Four pairs in 12 evenly spaced levels, with repulsive pairing

A grain has 12 twofold levels at ε₁, …, ε₁₂ = 0, 1, …, 11. With b_i† creating a pair in level i and n_i = b_i†b_i = 0 or 1, H = Σ 2ε_i n_i − Σ G_ij b_i†b_j, where G_ij = −1 for all i and j. Bound the lowest energy E of 8 electrons that are all paired (495 states).

After allowing for any numerical error, bounds are rounded outwards (lower ones down, upper ones up). Gaps come from the printed numbers.

The best single filling of four levels gives E ≤ 12 + 4 = 16. Second-order perturbation theory lowers that by 1²/2 + 1²/4 + 1²/4 + 1²/6 + … (32 terms) ≈ 3.581, to 12.419, which the bounds below show to be under E. ⟨H⟩ is linear in the positive matrix P_ij = ⟨b_i†b_j⟩ of trace 4, and a single pair's energies are ≥ 0.37, 2.44, 4.49, 6.53, …, so E ≥ 4·0.37 = 1.48. Yang's cap of 4·9/12 = 3 on P's eigenvalues gives E ≥ 3·0.37 + 1·2.44 ≥ 3.55.

Projected BCS gives E ≤ 14.399 and diagonalization gives E ≤ 14.312, a gain of 1.688 on the single filling, and gaps are shares of that. Minimizing ⟨H⟩ under more and more conditions that every state obeys (⪰ 0 marks a Gram matrix) gives lower bounds:
(1) P ⪰ 0, ⟨n_i⟩ ≤ 1 and Σ⟨n_i⟩ = 4 (78 moments, 30 ms): E ≥ 11.999, gap 137%. This optimum has |P(1,2)| = 0.50, above √((1 − ⟨n₁⟩)(1 − ⟨n₂⟩)) = √((1 − 1.00)(1 − 1.00)), which (2) forbids.
(2) Holes, ⟨b_i b_j†⟩ ⪰ 0 (78 moments, 30 ms): E ≥ 14.289, gap 1.4%.
(3) Positive density matrices for all 66 sets of two levels (144 moments, 0.2 s): E ≥ 14.289, no gain to these digits.
(4) ⟨n_i n_j⟩ ⪰ 0 and Σ_j ⟨n_i n_j⟩ = 4⟨n_i⟩ (144 moments, 0.2 s): E ≥ 14.289, no gain to these digits.
(5) The 24 matrices ⟨m b_i†b_j + (1 − m) b_j b_i†⟩ ⪰ 0, with m = n_k or 1 − n_k and i, j ≠ k (144 moments, 0.3 s): E ≥ 14.289, no gain to these digits.
(6) Both halves of (5) separately, with Σ_(k≠i,j) ⟨n_k b_i†b_j⟩ = 3 P_ij for i ≠ j (804 moments, 0.8 s): E ≥ 14.299, gap 0.77%.
At (5), dropping (2) gives 14.255, (3) gives 14.289 and (4) gives 14.289.

Some of the moments at some of these optima (uncertified), beside the trial states':
optimum | (1) | (2) | (4) | (6) | projected BCS | diagonalization
⟨n₁⟩ | 1.00 | 0.98 | 0.98 | 0.98 | 0.98 | 0.98
⟨n₂⟩ | 1.00 | 0.98 | 0.98 | 0.98 | 0.98 | 0.98
⟨n₃⟩ | 1.00 | 0.97 | 0.97 | 0.97 | 0.97 | 0.97
⟨n₄⟩ | 1.00 | 0.94 | 0.94 | 0.94 | 0.97 | 0.94
⟨n₅⟩ | 0.00 | 0.06 | 0.06 | 0.06 | 0.03 | 0.06
⟨n₆⟩ | 0.00 | 0.02 | 0.02 | 0.03 | 0.02 | 0.02
⟨n₇⟩ | 0.00 | 0.01 | 0.01 | 0.01 | 0.01 | 0.01
⟨n₈⟩ | 0.00 | 0.01 | 0.01 | 0.01 | 0.01 | 0.01
⟨n₁₂⟩ | 0.00 | 0.004 | 0.004 | 0.004 | 0.003 | 0.004
P(4,1) | −0.26 | 0.03 | 0.03 | 0.03 | 0.02 | 0.03
P(4,3) | −0.50 | 0.04 | 0.04 | 0.04 | 0.03 | 0.04
P(4,5) | 0.00 | −0.19 | −0.20 | −0.19 | −0.11 | −0.19
P(4,6) | 0.00 | −0.10 | −0.10 | −0.10 | −0.08 | −0.10
P(4,12) | 0.00 | −0.03 | −0.03 | −0.03 | −0.04 | −0.03
P's top eigenvalue | 1.52 | 1.17 | 1.17 | 1.16 | 1.13 | 1.16

In all, E is 14.299 to 14.312, with the lower bound from step (6), whose own certificate isn't printed. Other sectors are bounded by separate runs of step (6) and of the trial states. A single electron added to level 5 blocks it and brings ε = 4, for an energy of 18.581 to 18.591, while 4 pairs have 14.299 to 14.312 and 5 have 23.149 to 23.165. The first minus the mean of the other two, an odd–even difference, is −0.158 to −0.133, so this odd state lies below the paired states' mean.